# A lower bound for every wave function made of electron pairs in fixed orbitals: 8 electrons in 6 orbitals of difluoramine with its N–F3 bond stretched to 1.60 Å

Difluoramine (F₂HN, SMILES FNF, with its heavy atoms numbered from the left), with its N–F3 bond stretched from 1.38 to 1.60 Å. Bond lengths in Å: N–H 1.04. We keep 8 electrons in 6 localized RHF/6-31G* orbitals, and freeze the other 18. Filled in the mean field: 1 = σ(N–H), 2 = σ(N–F3), 3 = sp(N), 4 = p(F3). Empty: 5 = σ*(N–F3), 6 = σ*(N–H). Only h_pp and the Coulomb and exchange integrals are kept, as no others matter below.

H = Σ h_pq E_pq + ½ Σ (pq|rs) (E_pq E_rs − δ_qr E_ps), where E_pq = a†_p↑ a_q↑ + a†_p↓ a_q↓. It is defined by these rounded integrals, in millihartree, with h_pq = h_qp and (pq|rs) = (qp|rs) = (rs|pq). Any others are zero.
h11 = −4188, h22 = −4501, h33 = −4006, h44 = −4002, h55 = −3983, h66 = −2931
(11|11) = 809, (11|22) = 415, (11|33) = 528, (11|44) = 283, (11|55) = 509, (11|66) = 682, (22|22) = 738, (22|33) = 440, (22|44) = 670, (22|55) = 634, (22|66) = 370, (33|33) = 820, (33|44) = 297, (33|55) = 561, (33|66) = 484, (44|44) = 907, (44|55) = 534, (44|66) = 263, (55|55) = 655, (55|66) = 450, (66|66) = 651
(12|12) = 18, (13|13) = 24, (15|15) = 36, (16|16) = 169, (23|23) = 22, (24|24) = 39, (25|25) = 210, (26|26) = 11, (34|34) = 1, (35|35) = 57, (36|36) = 31, (45|45) = 21, (56|56) = 22

Proved bounds are rounded outwards, the gaps between them come from the printed numbers, and a number after “at most” is rounded up. Means, estimates and other approximate numbers below are rounded one at a time, so a list of them can miss its exact total in the last digit, and one that shows as zero may just be small.

Let E be the lowest energy of 8 electrons among states in which each of these orbitals is either empty or doubly occupied (seniority zero). They include perfect pairing, the antisymmetrized geminal power and pair coupled cluster in these orbitals, so a lower bound on E limits the expectation value of H in any of those wave functions.

## Pairs as hard-core bosons

Let b_p = a_p↓ a_p↑ and N_p = b_p†b_p, which is 0 or 1. The b of different orbitals commute, and b_p b_p† = 1 − N_p. On these states
H = Σ_p (2 h_pp + (pp|pp)) N_p + Σ_{p<q} (4 (pp|qq) − 2 K_pq) N_p N_q + Σ_{p<q} K_pq (b_p†b_q + b_q†b_p),
with K_pq = (pq|pq). Count departures from the mean-field state Φ by x_i = 1 − N_i for its filled orbitals and x_a = N_a for its empty ones. Then the first two sums are
D = −19796 + 2747 x1 + 2322 x2 + 2226 x3 + 2177 x4 + 993 x5 + 1563 x6 + 1624 x1x2 + 2064 x1x3 + 1132 x1x4 − 1964 x1x5 − 2390 x1x6 + 1716 x2x3 + 2602 x2x4 − 2116 x2x5 − 1458 x2x6 + 1186 x3x4 − 2130 x3x5 − 1874 x3x6 − 2094 x4x5 − 1052 x4x6 + 1756 x5x6

## A trial state

Moving a pair from i to a raises D by some Δ. If that were the only excitation, it would have the amplitude −t, with t = K/(Δ/2 + √(Δ²/4 + K²)), and would lower the energy by K t. These are the main ones.

| i → a | K | Δ | t | K t |
| --- | --- | --- | --- | --- |
| 1 → 5 | 36 | 1776 | 0.020 | 0.7 |
| 1 → 6 | 169 | 1920 | 0.0873 | 14.8 |
| 2 → 5 | 210 | 1199 | 0.170 | 35.7 |
| 2 → 6 | 11 | 2427 | 0.0045 | 0.0 |
| 3 → 5 | 57 | 1089 | 0.052 | 3.0 |
| 3 → 6 | 31 | 1915 | 0.016 | 0.5 |
| 4 → 5 | 21 | 1076 | 0.020 | 0.4 |

Tuning the amplitudes numerically for the lowest energy gives
ψ = exp(−0.02 b5†b1 − 0.09 b6†b1 − 0.17 b5†b2 − 0.05 b5†b3 − 0.01 b6†b3 − 0.01 b5†b4) Φ.
Summing exactly over its 12 configurations gives ⟨x⟩ ≈ (0.008, 0.028, 0.003, 0.000, 0.031, 0.008). D has the mean −19743.3 and the hops −106.5, both rounded up, so E ≤ −19849.8.

## A nearly linear bound on D

The squares will need a positive multiple of each x, so first get rid of most of D's products. They are large, but they are nearly those of the square of the total charge. With y_i = −x_i and y_a = x_a, the sum Σ y is zero, so we may subtract (Σ λ_p y_p)(Σ y). That takes λ_p + λ_q from the coefficient of each y_p y_q, and λ_p from that of x_p, as x² = x. If every y_p y_q had the same coefficient, taking each λ to be half of it would remove them all. In general we tune the λ numerically for the best final bound, together with the bounds on the products that remain. That tuning allows the square of any combination of the b, or of the b†, and not only the simpler squares in the next section. Tuning the λ, with general squares and nothing rounded, reaches a lower bound of about −19850.7 (computed, not proved). With
λ = (1005, 619, 1059, 127, 959, 839),
D = −19796 + 1742 x1 + 1703 x2 + 1167 x3 + 2050 x4 + 34 x5 + 724 x6 − 546 x1x6 + 38 x2x3 + 1856 x2x4 − 538 x2x5 − 112 x3x5 + 24 x3x6 − 1008 x4x5 − 86 x4x6 − 42 x5x6
Keep each positive product k_ia x_i x_a whose filled and empty orbitals are joined by a hop, and drop the other positive products. Bound each negative one by its own x, using x_p (1 − x_q) ≥ 0:
−546 x1x6 ≥ −239 x1 − 307 x6, −538 x2x5 ≥ −538 x2, −112 x3x5 ≥ −112 x3, −1008 x4x5 ≥ −1008 x4, −86 x4x6 ≥ −86 x4, −42 x5x6 ≥ −42 x6
That leaves
D ≥ −19796 + 1503 x1 + 1165 x2 + 1055 x3 + 956 x4 + 34 x5 + 375 x6 + 24 x3x6

## Squares that vanish to first order

To first order in its amplitudes, a state like ψ is annihilated by B_i = b_i† + Σ_a t_ia b_a† and by B_a = b_a + Σ_i t_ia b_i. Subtract Σ z_p B_p†B_p from H. Subtract the square of b_i†b_a + t_ia too, with the weight k_ia, which uses up a kept product and costs k_ia t_ia². That removes the hop between i and a exactly if t_ia = K_ia/(z_i + z_a + k_ia). The squares of the B also contain z_p x_p + r_p (1 − x_p), where r_p = Σ_q z_q t_pq², which we round up, and the r are what lowers the bound. A hop c between two filled or two empty orbitals becomes a square when |c| (x_p + x_q) is added, so that is taken from the x too. The z should be as large as all this allows. Subtracting μ Σ y trades the filled orbitals' coefficients against the empty ones'. The numerically tuned value μ = −439 leaves room for
z = (1033, 672, 578, 479, 479, 804)
B1 = b1† + (36/1512) b5† + (169/1837) b6†
B2 = b2† + (210/1151) b5† + (11/1476) b6†
B3 = b3† + (57/1057) b5† + (31/1406) b6†
B4 = b4† + (21/958) b5†
B5 = b5 + (36/1512) b1 + (210/1151) b2 + (57/1057) b3 + (21/958) b4
B6 = b6 + (169/1837) b1 + (11/1476) b2 + (31/1406) b3

The squares' cross terms also change the hops between two filled or two empty orbitals, to c = K_pq − Σ_s z_s t_ps t_qs. The table below adds up their unrounded sizes for each orbital, and rounds up. The c are about
15.4 for 1–2, 21.8 for 1–3, −0.3 for 1–4, 17.2 for 2–3, 37.1 for 2–4, 0.4 for 3–4, 18.1 for 5–6

| orbital | coefficient of x, with μ | z | r | sizes of its leftover hops | what is left |
| --- | --- | --- | --- | --- | --- |
| 1 | 1064 | 1033 | 7.08 | 37.4 | 0.68 |
| 2 | 726 | 672 | 15.99 | 69.7 | 0.29 |
| 3 | 616 | 578 | 1.79 | 39.4 | 0.39 |
| 4 | 517 | 479 | 0.24 | 37.8 | 0.44 |
| 5 | 473 | 479 | 24.87 | 18.2 | 0.67 |
| 6 | 814 | 804 | 9.07 | 18.2 | 0.87 |

No leftover is negative. The terms k t² add up to at most 0.02. Hence E ≥ −19796 − 7.08 − 15.99 − 1.79 − 0.24 − 24.87 − 9.07 − 0.02 = −19855.06.

The lower bound is at most 5.3 below the upper bound. Evaluating each nonnegative part in ψ shows where that slack lies.

| part | slack |
| --- | --- |
| the squares for the filled orbitals | 0.3 |
| the squares for the empty orbitals | 0.5 |
| the squares for the leftover hops | 3.7 |
| the squares of the b_i†b_a + t | 0.0 |
| the products that were dropped or bounded | 0.5 |
| the leftover terms in x, and rounding | 0.1 |
| rounding of the total and of the rows above | 0.2 |

## Putting the other hops to work

A hop K between two filled or two empty orbitals was paid for by the plain square of b_p + b_q or its adjoint, which doesn't vanish on ψ. Use the square of B_p + B_q instead. It pays for part of the main hops as well, and should win back up to about K Σ_s (t_ps + t_qs)².

| hop | K | estimated gain |
| --- | --- | --- |
| 1–2 | 18 | 0.9 |
| 1–3 | 24 | 0.5 |
| 2–3 | 22 | 1.2 |
| 2–4 | 39 | 1.6 |
| 3–4 | 1 | 0.0 |
| 5–6 | 22 | 1.2 |

Do this for 1–2, 1–3, 2–3, 2–4 and 5–6, and skip any hop whose estimate is under 5% of the largest. So subtract Σ Z_pq B_p†B_q, where the matrix Z has z on its diagonal and these K off it, and is positive definite. The amplitudes must now solve Σ_j Z_ij t_ja + Σ_b t_ib Z_ba + k_ia t_ia = K_ia, and r_p = Σ t_pq Z_qs t_sp. With μ = −449, take
z = (1056, 722, 600, 504, 502, 829)
B1 = b1† + 0.0192 b5† + 0.0892 b6†
B2 = b2† + 0.1699 b5† + 0.0034 b6†
B3 = b3† + 0.0475 b5† + 0.0191 b6†
B4 = b4† + 0.0143 b5† − 0.0003 b6†
B5 = b5 + 0.0192 b1 + 0.1699 b2 + 0.0475 b3 + 0.0143 b4
B6 = b6 + 0.0892 b1 + 0.0034 b2 + 0.0191 b3 − 0.0003 b4

The squares' cross terms also change the hops between two filled or two empty orbitals, to c = K_pq − Z_pq − Σ t_ps Z_su t_uq. The table below adds up their unrounded sizes for each orbital, and rounds up. The c are about
−2.2 for 1–2, −2.0 for 1–3, −0.1 for 1–4, −4.2 for 2–3, −1.2 for 2–4, 0.7 for 3–4, −3.2 for 5–6

| orbital | coefficient of x, with μ | z | r | sizes of its leftover hops | what is left |
| --- | --- | --- | --- | --- | --- |
| 1 | 1054 | 1056 | 6.86 | 4.4 | 0.46 |
| 2 | 716 | 722 | 14.53 | 7.7 | 0.83 |
| 3 | 606 | 600 | 1.48 | 6.9 | 0.58 |
| 4 | 507 | 504 | 0.11 | 2.1 | 1.01 |
| 5 | 483 | 502 | 23.4 | 3.3 | 1.1 |
| 6 | 824 | 829 | 8.73 | 3.3 | 0.43 |

No leftover is negative. Rounding the amplitudes leaves hops between filled and empty orbitals whose sizes add up to at most 0.31. The terms k t² add up to at most 0.01. Hence E ≥ −19796 − 6.86 − 14.53 − 1.48 − 0.11 − 23.4 − 8.73 − 0.31 − 0.01 = −19851.43.

The lower bound is at most 1.7 below the upper bound. Evaluating each nonnegative part in ψ shows where that slack lies.

| part | slack |
| --- | --- |
| the squares for the filled orbitals | 0.1 |
| the squares for the empty orbitals | 0.3 |
| the squares for the leftover hops | 0.3 |
| the squares of the b_i†b_a + t | 0.0 |
| the products that were dropped or bounded | 0.5 |
| the leftover terms in x, and rounding | 0.4 |
| rounding of the total and of the rows above | 0.1 |

## Testing a natural-orbital functional

Piris's functional PNOF7 prescribes the means of x_p x_q and b_p†b_q directly, without a wave function. Pair the orbitals as 1–6 and 2–5, and let φ_p = √(⟨x_p⟩(1 − ⟨x_p⟩)). The two orbitals of a pair are excited together, with ⟨b_i†b_a⟩ = −φ_i. Orbitals of different pairs are excited independently, and yet have ⟨b_p†b_q⟩ = −φ_p φ_q. With ⟨x⟩ = 0.009 and 0.03 for the pairs, which is near its minimum, and 0 for any other orbital, its energy is about −19849.1. That is above the proved bound, so this test doesn't rule these means out.

## Result

So, rounding outwards, −19851.5 ≤ E ≤ −19849.8 is proved for this Hamiltonian. The window is 1.7 millihartree wide, against the 53.8 by which the upper bound lies below the mean-field determinant. Diagonalizing in floating point gives E ≈ −19850.0, which isn't part of the proof.

# The same method for 6 electrons in 5 orbitals of thioacetone

Thioacetone (C₃H₆S, SMILES CC(C)=S, with its heavy atoms numbered from the left). Its heavy atoms lie in the yz plane. Bond lengths in Å: C2–C3 1.49; C2–S 1.62. We keep 6 electrons in 5 localized RHF/cc-pVDZ orbitals, and freeze the other 34. Filled in the mean field: 1 = σ(C2–C3), 2 = πx(C2–S), 3 = py(S). Empty: 4 = πx*(C2–S), 5 = σ*(C2–C3).

H = Σ h_pq E_pq + ½ Σ (pq|rs) (E_pq E_rs − δ_qr E_ps), where E_pq = a†_p↑ a_q↑ + a†_p↓ a_q↓. It is defined by these rounded integrals, in millihartree, with h_pq = h_qp and (pq|rs) = (qp|rs) = (rs|pq). Any others are zero.
h11 = −2608, h22 = −2137, h33 = −2013, h44 = −1967, h55 = −1585, h13 = −59, h15 = −183, h24 = −86, h35 = −21
(11|11) = 720, (11|22) = 314, (11|33) = 242, (11|44) = 427, (11|55) = 643, (22|22) = 406, (22|33) = 370, (22|44) = 391, (22|55) = 310, (33|33) = 464, (33|44) = 322, (33|55) = 241, (44|44) = 473, (44|55) = 421, (55|55) = 630
(12|12) = 10, (13|13) = 3, (14|14) = 27, (15|15) = 151, (23|23) = 18, (24|24) = 107, (25|25) = 7, (34|34) = 9, (35|35) = 6, (45|45) = 25
(11|13) = −13, (11|15) = 18, (11|24) = 115, (11|35) = 29, (22|13) = 9, (22|15) = 56, (22|24) = −11, (22|35) = −3, (33|13) = 9, (33|15) = 30, (33|24) = −64, (33|35) = −20, (44|13) = 5, (44|15) = 96, (44|24) = 75, (44|35) = 7, (55|13) = −10, (55|15) = 6, (55|24) = 111, (55|35) = 29
(12|14) = 16, (12|23) = 2, (12|25) = 7, (12|45) = 14, (13|15) = 11, (13|24) = −1, (13|35) = −1, (14|23) = 1, (14|25) = 12, (14|45) = 24, (15|24) = 39, (15|35) = −5, (23|34) = −11, (23|45) = 3, (24|35) = 16, (25|34) = 1, (25|45) = 13, (34|45) = −1

Let E be the lowest energy of 6 electrons among states in which each of these orbitals is either empty or doubly occupied (seniority zero).

## Pairs as hard-core bosons

On these states
H = Σ_p (2 h_pp + (pp|pp)) N_p + Σ_{p<q} (4 (pp|qq) − 2 K_pq) N_p N_q + Σ_{p<q} K_pq (b_p†b_q + b_q†b_p),
with K_pq = (pq|pq). Count departures from the mean-field state Φ by x_i = 1 − N_i for its filled orbitals and x_a = N_a for its empty ones. Then the first two sums are
D = −8284 + 2298 x1 + 1188 x2 + 1156 x3 + 813 x4 + 1908 x5 + 1236 x1x2 + 962 x1x3 − 1654 x1x4 − 2270 x1x5 + 1444 x2x3 − 1350 x2x4 − 1226 x2x5 − 1270 x3x4 − 952 x3x5 + 1634 x4x5

## A trial state

| i → a | K | Δ | t | K t |
| --- | --- | --- | --- | --- |
| 1 → 4 | 27 | 1457 | 0.019 | 0.5 |
| 1 → 5 | 151 | 1936 | 0.0775 | 11.7 |
| 2 → 4 | 107 | 651 | 0.160 | 17.1 |
| 2 → 5 | 7 | 1870 | 0.004 | 0.0 |
| 3 → 4 | 9 | 699 | 0.013 | 0.1 |
| 3 → 5 | 6 | 2112 | 0.003 | 0.0 |

Tuning the amplitudes numerically for the lowest energy gives
ψ = exp(−0.02 b4†b1 − 0.08 b5†b1 − 0.16 b4†b2 − 0.01 b4†b3) Φ.
Summing exactly over its 7 configurations gives ⟨x⟩ ≈ (0.007, 0.025, 0.000, 0.025, 0.006). D has the mean −8254.82 and the hops −58.39, both rounded up, so E ≤ −8313.2.

## A nearly linear bound on D

With y_i = −x_i and y_a = x_a, the sum Σ y is zero, so we may subtract (Σ λ_p y_p)(Σ y). Tuning the λ, with general squares and nothing rounded, reaches a lower bound of about −8313.4 (computed, not proved). With
λ = (770, 466, 192, 884, 760),
D = −8284 + 1528 x1 + 722 x2 + 964 x3 − 71 x4 + 1148 x5 − 740 x1x5 + 786 x2x3 − 194 x3x4 − 10 x4x5
Drop the positive products. Bound each negative one by its own x, using x_p (1 − x_q) ≥ 0:
−740 x1x5 ≥ −740 x5, −194 x3x4 ≥ −194 x3, −10 x4x5 ≥ −10 x5
That leaves
D ≥ −8284 + 1528 x1 + 722 x2 + 770 x3 − 71 x4 + 398 x5

## Squares that vanish to first order

Subtract Σ z_p B_p†B_p from H. That removes the hop between i and a exactly if t_ia = K_ia/(z_i + z_a). The numerically tuned value μ = −395 leaves room for
z = (1126, 310, 354, 310, 776)
B1 = b1† + (27/1436) b4† + (151/1902) b5†
B2 = b2† + (107/620) b4† + (7/1086) b5†
B3 = b3† + (9/664) b4† + (6/1130) b5†
B4 = b4 + (27/1436) b1 + (107/620) b2 + (9/664) b3
B5 = b5 + (151/1902) b1 + (7/1086) b2 + (6/1130) b3

The squares' cross terms also change the hops between two filled or two empty orbitals, to c = K_pq − Σ_s z_s t_ps t_qs. The table below adds up their unrounded sizes for each orbital, and rounds up. The c are about
8.6 for 1–2, 2.6 for 1–3, 17.2 for 2–3, 22.9 for 4–5

| orbital | coefficient of x, with μ | z | r | sizes of its leftover hops | what is left |
| --- | --- | --- | --- | --- | --- |
| 1 | 1133 | 1126 | 5.01 | 11.2 | 0.81 |
| 2 | 327 | 310 | 9.27 | 25.9 | 0.37 |
| 3 | 375 | 354 | 0.08 | 19.9 | 1.18 |
| 4 | 324 | 310 | 9.7 | 23 | 0.7 |
| 5 | 793 | 776 | 7.12 | 23 | 1.12 |

No leftover is negative. Hence E ≥ −8284 − 5.01 − 9.27 − 0.08 − 9.7 − 7.12 = −8315.18.

The lower bound is at most 2.0 below the upper bound.

| part | slack |
| --- | --- |
| the squares for the filled orbitals | 0.1 |
| the squares for the empty orbitals | 0.1 |
| the squares for the leftover hops | 1.6 |
| the products that were dropped or bounded | 0.1 |
| the leftover terms in x, and rounding | 0.1 |

## Putting the other hops to work

A hop K between two filled or two empty orbitals was paid for by the plain square of b_p + b_q or its adjoint, which doesn't vanish on ψ. Use the square of B_p + B_q instead.

| hop | K | estimated gain |
| --- | --- | --- |
| 1–2 | 10 | 0.4 |
| 1–3 | 3 | 0.0 |
| 2–3 | 18 | 0.6 |
| 4–5 | 25 | 1.1 |

Do this for 1–2, 2–3 and 4–5, and skip any hop whose estimate is under 5% of the largest. So subtract Σ Z_pq B_p†B_q, where the matrix Z has z on its diagonal and these K off it, and is positive definite. The amplitudes must now solve Σ_j Z_ij t_ja + Σ_b t_ib Z_ba = K_ia, and r_p = Σ t_pq Z_qs t_sp. With μ = −396, take
z = (1132, 332, 370, 332, 798)
B1 = b1† + 0.016 b4† + 0.078 b5†
B2 = b2† + 0.1606 b4† + 0.0019 b5†
B3 = b3† + 0.0085 b4† + 0.0049 b5†
B4 = b4 + 0.016 b1 + 0.1606 b2 + 0.0085 b3
B5 = b5 + 0.078 b1 + 0.0019 b2 + 0.0049 b3

The squares' cross terms also change the hops between two filled or two empty orbitals, to c = K_pq − Z_pq − Σ t_ps Z_su t_uq. The table below adds up their unrounded sizes for each orbital, and rounds up. The c are about
−1.3 for 1–2, 2.6 for 1–3, −0.5 for 2–3, −1.7 for 4–5

| orbital | coefficient of x, with μ | z | r | sizes of its leftover hops | what is left |
| --- | --- | --- | --- | --- | --- |
| 1 | 1132 | 1132 | 5.01 | 4 | 1.01 |
| 2 | 326 | 332 | 8.59 | 1.8 | 0.79 |
| 3 | 374 | 370 | 0.05 | 3.2 | 0.85 |
| 4 | 325 | 332 | 8.99 | 1.7 | 0.29 |
| 5 | 794 | 798 | 6.91 | 1.7 | 1.21 |

No leftover is negative. Rounding the amplitudes leaves hops between filled and empty orbitals whose sizes add up to at most 0.15. Hence E ≥ −8284 − 5.01 − 8.59 − 0.05 − 8.99 − 6.91 − 0.15 = −8313.7.

The lower bound is at most 0.5 below the upper bound.

| part | slack |
| --- | --- |
| the squares for the filled orbitals | 0.0 |
| the squares for the empty orbitals | 0.0 |
| the squares for the leftover hops | 0.1 |
| the products that were dropped or bounded | 0.1 |
| the leftover terms in x, and rounding | 0.2 |
| rounding of the total and of the rows above | 0.1 |

## Testing a natural-orbital functional

Piris's functional PNOF7 prescribes the means of x_p x_q and b_p†b_q directly, without a wave function. Pair the orbitals as 1–5 and 2–4, and let φ_p = √(⟨x_p⟩(1 − ⟨x_p⟩)). With ⟨x⟩ = 0.007 and 0.028 for the pairs, which is near its minimum, and 0 for any other orbital, its energy is about −8314.6. That is below the bound, so no paired state has these means, and some part of the proof must be negative for them.

| part | value for PNOF7 |
| --- | --- |
| the squares for the filled orbitals | −0.5 |
| the squares for the empty orbitals | −0.9 |
| the squares for the leftover hops | 0.2 |
| the products that were dropped or bounded | 0.1 |
| the leftover terms in x, and rounding | 0.2 |

## Is the true ground state paired?

Now allow any state, and let E′ be the lowest energy of all. Diagonalizing numerically gives E′ ≈ −8317.63. That is below the lower bound on E, which suggests that the answer is no, but isn't a proof.

H is small enough to diagonalize numerically, so we use the ground state and its energy to choose a short trial state, allowing up to six configurations and 20 determinants in all. For an upper bound, mix these configurations, where |2↑2↓0⟩ means a†_1↑ a†_1↓ a†_2↑ a†_3↑ a†_3↓ a†_4↓ acting on the vacuum, and so on:
φ1 = |22200⟩
φ2 = |20220⟩
φ3 = |02202⟩
φ4 = |↑↑2↓↓⟩ − 2|↑↓2↑↓⟩ + |↑↓2↓↑⟩ + |↓↑2↑↓⟩ − 2|↓↑2↓↑⟩ + |↓↓2↑↑⟩
φ5 = |2↑2↓0⟩ − |2↓2↑0⟩
φ6 = |00222⟩
The determinant |22200⟩ has the energy −2·2608 − 2·2137 − 2·2013 + 720 + 406 + 464 + 4·314 + 4·242 + 4·370 − 2·10 − 2·3 − 2·18 = −8284. By the Slater–Condon rules, the lower triangle of ⟨φi|H + 8284|φj⟩ is
φ1: 0
φ2: 107, 651
φ3: 151, 0, 1936
φ4: 234, 150, 150, 16290
φ5: 0, 172, 0, 246, 768
φ6: 0, 151, 107, 234, 0, 2577
Take ψ′ = 100 φ1 − 17 φ2 − 8 φ3 − φ4 + 4 φ5 + φ6. Then ⟨ψ′|H + 8284|ψ′⟩ = −334176 and ⟨ψ′|ψ′⟩ = 10398, so E′ ≤ −8284 − 334176/10398 ≤ −8316.1.

That is below the bound on E, so every paired wave function in these orbitals misses the true energy by at least 2.4.

## Result

So −8313.7 ≤ E ≤ −8313.2 is proved for this Hamiltonian. The window is 0.5 millihartree wide, against the 29.2 by which the upper bound lies below the mean-field determinant. Diagonalizing in floating point gives E ≈ −8313.3, which isn't part of the proof.